8 bosons with linear forces in 2D

In the 2D continuum (ħ = 1), 8 bosons have H = Σ pᵢ²/2 + Σ rᵢⱼ, with 28 pairs. Bound the lowest energy E at zero total momentum.

Final and intermediate bounds are rounded outwards (lower ones down, upper ones up), with their coefficients rounded in the safe direction. Gaps come from the printed numbers.

1. Hall and Post's identity. At zero total momentum Σ pᵢ² = Σ (pᵢ − pⱼ)²/8, so H is 1/4 of a sum over pairs of h = −∇² + 4r.

2. A Coulomb envelope. Positive powers of r are convex in 1/r, so they lie above their tangents, and −∇² − g/r ≥ −g²/(2ℓ + 1)² at angular momentum ℓ.
Touching at r = 0.5, h ≥ −∇² + 4 − 1/r ≥ 4 − 1²/1 = 3.
So E ≥ 7·3 = 21.

3. Local energies. If φu > 0 and Q = r(h − ε)(φu)/φ ≥ 0, then h ≥ ε at that angular momentum, by Barta's inequality. The polynomial u is the series solution of Q = 0, cut off and rounded down.
ε = 3.8, φ = exp(−1.8r): Q = −ru″ − (1 − 3.6r)u′ + (1.8 − 7.04r + 4r²)u.
Then u = 1 + 1.8r gives Q ≥ 2.68r − 8.68r² + 7.2r³ ≥ 0, as 8.68² ≤ 4·2.68·7.2.
ε = 4.13, φ = exp(−2.5r): Q = −ru″ − (1 − 5r)u′ + (2.5 − 10.38r + 4r²)u.
Then u = 1 + 2.5r + 2.09r² gives Q ≥ 0.01r + 4.175r² − 11.70r³ + 8.36r⁴ ≥ 0, as 11.70² ≤ 4·4.175·8.36.
ε = 4.27, φ = exp(−3.1r): Q = −ru″ − (1 − 6.2r)u′ + (3.1 − 13.88r + 4r²)u.
Then u = 1 + 3.1r + 3.737r² + 2.099r³ gives Q ≥ 0.002r + 0.0045r² + 6.0787r³ − 14.187r⁴ + 8.396r⁵ ≥ 0, as 14.187² ≤ 4·6.0787·8.396.
ε = 4.32, φ = exp(−3.6r): Q = −ru″ − (1 − 7.2r)u′ + (3.6 − 17.28r + 4r²)u.
Then u = 1 + 3.6r + 5.4r² + 4.33r³ + 1.88r⁴ gives Q ≥ 0.022r² + 0.124r³ + 7.689r⁴ − 15.17r⁵ + 7.52r⁶ ≥ 0, as 15.17² ≤ 4·7.689·7.52.
The first polynomial gives E ≥ 7·3.8 = 26.6, and the last E ≥ 7·4.32 = 30.24.

4. A trial state. With all 8 in exp(−r²/2), the relative motion has the oscillator energy 7, half of it kinetic, and Σ⟨rᵢⱼ⟩ = 28·√(π/2) ≤ 35.093.

5. The upper bound. Stretching that state by t gives ⟨H⟩ ≤ 7/(2t²) + 35.093t. At t = 0.58, E ≤ 30.76.

Result: 30.24 ≤ E ≤ 30.76. Relative to the trial state's kinetic energy, (7/2)/0.58² ≈ 10.4, the gaps are 93.8% (Coulomb envelope), 40.0% (first polynomial) and 5.0% (last polynomial). The pair's numerical solution, which guided each ε, would give 30.64 (uncertified).